A particle in a polyomino of 20 squares

· · A B C D · ·
E F G H I J K L
M N O P Q R S T

A to T are unit squares. Bound the lowest eigenvalue λ of the continuum −∇² in the lettered region, with ψ = 0 on its walls. Is the five-point finite-difference eigenvalue a bound here?

Bounds are rounded outwards (lower ones down, upper ones up). Gaps and percentages come from the printed bounds.

Enlarging the region lowers λ, so the enclosing 8×3 box gives λ ≥ π²(1/64 + 1/9) ≥ 1.250. Rounding it into a disc of the same area 20 also lowers it (Faber–Krahn), so λ ≥ 2.4048²π/20 ≥ 0.9084. Along a wall-to-wall chord of length ℓ, the kinetic energy is at least π²/ℓ² per unit probability. Summed over the axis-parallel chords through a point, 1/ℓ² is 1/64 + 1/9 = 73/576 in G, H, I, J, O, P, Q and R; 1/16 + 1/9 = 25/144 in A, B, C and D; 1/64 + 1/4 = 17/64 in E, F, K, L, M, N, S and T. So λ ≥ 73π²/576 ≥ 1.250.

The inscribed 4×3 rectangle ABCDGHIJOPQR gives λ ≤ 25π²/144 ≤ 1.714. A better trial state mixes the normalized ground states of two rectangles, each extended by zero: u₁ on ABCDGHIJOPQR (4×3, level 1.714) and u₂ on EFGHIJKLMNOPQRST (8×2, level 2.622). Where they overlap, (∫uᵢuⱼ, ∫∇uᵢ·∇uⱼ) is (0.687, 0.861) for u₁u₂. These are rounded to the safe side, and ψ = 10u₁ + 3u₂ has ∫ψ² ≥ 150.22 and ∫|∇ψ|² ≤ 246.658, so λ ≤ 1.642.

Hersch's method gives each shared edge its own number p, and adds p∫ψ² over that edge to the energy on one side and −p∫ψ² on the other, which changes nothing in total. Each square then separates into intervals with these Robin coefficients at their ends (∞ at walls), and λ is at least the lowest square's level. The table gives each interval's two coefficients and its ground state, with rounded constants and coordinates measured within the square, and adds up the exact levels, each rounded down.

square | x ends: ground state | y ends: ground state | level ≥
A | (∞, −0.48): sin(1.19x) | (−0.97, ∞): sin(0.299(1−y)) | 1.407 + 0.089 = 1.496
B | (0.48, 0): cos(0.642(1−x)) | (−0.62, ∞): sin(1.03(1−y)) | 0.412 + 1.057 = 1.469
C | (0, 0.48): cos(0.642x) | (−0.62, ∞): sin(1.03(1−y)) | 0.412 + 1.057 = 1.469
D | (−0.48, ∞): sin(1.19(1−x)) | (−0.97, ∞): sin(0.299(1−y)) | 1.407 + 0.089 = 1.496
E | (∞, −1.27): sinh(0.925x) | (−0.07, ∞): sin(1.52(1−y)) | −0.856 + 2.325 = 1.469
F | (1.27, −1.27): exp(1.27x) | (0.33, ∞): sin(1.76(1−y)) | −1.613 + 3.085 = 1.472
G | (1.27, −0.44): sin(0.460x + 0.35) | (0.49, 0.97): cos(1.12y − 0.41) | 0.211 + 1.262 = 1.473
H | (0.44, 0): cos(0.618(1−x)) | (0.58, 0.62): cos(1.04y − 0.51) | 0.382 + 1.088 = 1.470
I | (0, 0.44): cos(0.618x) | (0.58, 0.62): cos(1.04y − 0.51) | 0.382 + 1.088 = 1.470
J | (−0.44, 1.27): sin(0.460(1−x) + 0.35) | (0.49, 0.97): cos(1.12y − 0.41) | 0.211 + 1.262 = 1.473
K | (−1.27, 1.27): exp(−1.27x) | (0.33, ∞): sin(1.76(1−y)) | −1.613 + 3.085 = 1.472
L | (−1.27, ∞): sinh(0.925(1−x)) | (−0.07, ∞): sin(1.52(1−y)) | −0.856 + 2.325 = 1.469
M | (∞, −1.35): sinh(1.06x) | (∞, 0.07): sin(1.61y) | −1.127 + 2.605 = 1.478
N | (1.35, −0.72): sinh(0.532x + 0.42) | (∞, −0.33): sin(1.33y) | −0.284 + 1.761 = 1.477
O | (0.72, −0.36): sin(0.300x + 0.39) | (∞, −0.49): sin(1.18y) | 0.089 + 1.382 = 1.471
P | (0.36, 0): cos(0.566(1−x)) | (∞, −0.58): sin(1.08y) | 0.320 + 1.159 = 1.479
Q | (0, 0.36): cos(0.566x) | (∞, −0.58): sin(1.08y) | 0.320 + 1.159 = 1.479
R | (−0.36, 0.72): sin(0.300(1−x) + 0.39) | (∞, −0.49): sin(1.18y) | 0.089 + 1.382 = 1.471
S | (−0.72, 1.35): sinh(0.532(1−x) + 0.42) | (∞, −0.33): sin(1.33y) | −0.284 + 1.761 = 1.477
T | (−1.35, ∞): sinh(1.06(1−x)) | (∞, 0.07): sin(1.61y) | −1.127 + 2.605 = 1.478

Hence λ ≥ 1.469, set by B, C, E and L. Subdividing tightens this. Each row below uses the optimal p on its grid for the lower bound, and Rayleigh–Ritz with piecewise biquadratic functions for the upper one. Graded parts grow as 1:3:5:… from both ends.

parts per side | numbers p | functions | lower | upper | gap/upper | time
1 | 29 | 59 | 1.473 | 1.520 | 3.1% | 7 ms
2 equal | 138 | 277 | 1.491 | 1.514 | 1.5% | 20 ms
4 equal | 596 | 1193 | 1.501 | 1.512 | 0.73% | 70 ms
8 equal | 2472 | 4945 | 1.5068 | 1.5113 | 0.30% | 0.4 s
8 graded | 2472 | 4945 | 1.5085 | 1.5110 | 0.17% | 0.3 s
16 graded | 10064 | 20129 | 1.51016 | 1.51085 | 0.046% | 1.4 s

The certificate's 1.469 closes 84% of the gap between the chords' 1.250 and the upper bound 1.51085.

On a box, the five-point Laplacian always underestimates λ. On this region it gives, in floating point:

spacing | inner points | eigenvalue | verdict
1/2 | 59 | 1.50826 | too low
1/3 | 148 | 1.51400 | too high
1/4 | 277 | 1.51476 | too high
1/6 | 655 | 1.51427 | too high
1/8 | 1193 | 1.51361 | too high
1/12 | 2749 | 1.51273 | too high
1/16 | 4945 | 1.51224 | too high
1/24 | 11257 | 1.51172 | too high

It errs on both sides, so it is no bound of either kind.